Free energy of the spin-½ Heisenberg antiferromagnet in a field on the Lieb lattice with two types of bond at T = 3

The infinite Lieb lattice has sites A, B and C in each cell (x,y). With a bare letter meaning cell 0, the bonds of type 1 are the translates of A–B and A–C; those of type 2 are the translates of A–B(−1,0) and A–C(0,−1). Each site has Pauli matrices σ = (X, Y, Z), and H is the sum of σᵢ·σⱼ over bonds of type 1, (1/4) σᵢ·σⱼ over bonds of type 2 and −2 Zᵢ over sites. Bound f = −T ln tr e^(−H/T) per site.

Bounds are rounded outwards (lower ones down, upper ones up). Gaps and their scale Δ come from the printed numbers, and Δ is rounded up.

Cover the lattice with copies of a tile of N sites. The product of their Gibbs states gives Nf ≤ −T ln tr e^(−H_tile/T) + ⟨cut bonds⟩ (Gibbs–Bogoliubov). For a lower bound, put bonds related by H's symmetries in one class, and divide each coupling in the tile by the share of its class that the tiles keep. H is then the mean of that tiling's symmetric images, and as f is concave in H, Nf is at least the scaled tile's free energy.

The tile 1 = A, 2 = B, 3 = C has these levels, with Sᶻ = ΣZᵢ/2.
total spin 1/2: −4, 0
total spin 3/2: 2
These are without the field, which adds −4 Sᶻ.
The trace is e^(2) + e^(4/3) + 2e^(2/3) + 1 + e^(−2/3) + e^(−4/3) + e^(−8/3) ≈ 16.925, and the cut bonds add 0.0476, so f ≤ −2.8129. It lacks a class of bond, and so gives no lower bound.

The tile 1 = A(0,−1), 2 = B(0,−1), 3 = C(0,−1), 4 = A, 5 = B, 6 = C, repeated by (1,0) and (0,2), has these levels.
total spin 0: the characteristic polynomial has the factor 64E³ + 528E² − 724E − 7277, and the levels are −7.844, (−9 − 2√21)/4, −4.015, (−9 + 2√21)/4, 3.610
total spin 1: −8.085, −4.064, −3.850, −2.236, −1.859, −0.089, 1.689, 1.997, 3.748
total spin 2: the characteristic polynomial has the factor 64E³ − 240E² − 340E + 1123, and the levels are −2.217, −7/4, 1.991, 9/4, 3.976
total spin 3: 17/4
These are without the field, which adds −4 Sᶻ.
With them unrounded, the trace is e^(4.03) + e^(3.41) + e^(13/4) + e^(2.70) + e^(2.69) + … ≈ 286.5, and the cut bonds add 0.069, so f ≤ −2.8173. Scaling 3–4 by 4 makes the trace e^(4.25) + e^(3.81) + 2e^(3) + e^(2.92) + e^(2.61) + … ≈ 322.04, so f ≥ −2.8874.

These are the bounds from the tiles found to keep the most squared coupling, with times that leave out that search.
N | bonds kept | f ≥ | f ≤ | time
3 | 2 of 4 | – | −2.8129 | 0.01 s
6 | 5 of 8 | −2.8874 | −2.8173 | 0.02 s
9 | 8 of 12 | −2.8660 | −2.8188 | 0.07 s
12 | 12 of 16 | −2.8482 | −2.8215 | 3 s

Now order the sites by y, then x, then letter. Give each a shield, a few earlier sites, and let h be its bonds to earlier sites plus its field. By strong subadditivity, f is at least the mean over sites of ⟨h⟩ − T[S(site and shield) − S(shield)]. Each term alone is at least −T ln λmax(R), where R is e^(−h/T) traced over the site.
A has the earlier neighbours B(−1,0), C(0,−1), and R has eigenvalues 2.281, 2.461, 2.525, 2.777. Its shield then grows by C(1,−1), C(−1,0), C(2,−1).
B has the earlier neighbour A, and R has eigenvalues 2.384, 3.506. Its shield then grows by C(1,−1), C(2,−1), C(3,−1), C(−1,0).
C has the earlier neighbour A, and R has eigenvalues 2.384, 3.506. Its shield then grows by C(−1,0), C(−2,0), B, C(1,−1).
So −ln(2.777 × 3.506 × 3.506) gives f ≥ −3.54. The Markov entropy decomposition instead minimizes that mean over density matrices that agree wherever their images under H's symmetries overlap, with shields grown to k sites. Its gap to the best tiling's f ≤ −2.8215 is given relative to Δ = 0.755, the most that the best lower bound lets f lie below −T ln 2.
k | unknown averages | f ≥ | gap/Δ | time
1 | 11 | −2.8508 | 3.9% | 0.09 s
2 | 25 | −2.8451 | 3.1% | 0.08 s
3 | 98 | −2.8450 | 3.1% | 0.1 s
4 | 404 | −2.8336 | 1.6% | 0.4 s
5 | 1518 | −2.8336 | 1.6% | 5 s

These are some uncertified averages in the density matrices that attain those bounds, with a dash where none of them holds the sites.
average | k = 1 | k = 2 | k = 5
⟨XX⟩ on A, B | −0.350 | −0.350 | −0.326
⟨ZZ⟩ on A, B | −0.227 | −0.226 | −0.203
⟨XX⟩ on A, B(−1,0) | −0.107 | −0.081 | −0.079
⟨ZZ⟩ on A, B(−1,0) | −0.020 | −0.003 | 3×10⁻⁵
⟨Z⟩ on A | 0.152 | 0.152 | 0.152
⟨Z⟩ on B | 0.442 | 0.444 | 0.450
⟨ZZ⟩ on B(−1,0), C(0,−1) | 0.403 | 0.204 | 0.207
⟨ZZ⟩ on A, C(1,−1) | – | 0.051 | 0.067
⟨ZZ⟩ on C, C(−1,0) | – | 0.197 | 0.204

For comparison, the high-temperature series −T ln 2 − (49/16)T⁻¹ + (85/32)T⁻² + (705/512)T⁻³ is no bound. It is set beside the bounds on f here.
T | k = 3 ≥ | tiles ≤ | series
12 | −8.555 | −8.551 | −8.554
6 | −4.598 | −4.590 | −4.589
3 | −2.845 | −2.821 | −2.754
3/2 | −2.257 | −2.189 | −1.493
3/4 | −2.189 | −2.061 | 3.383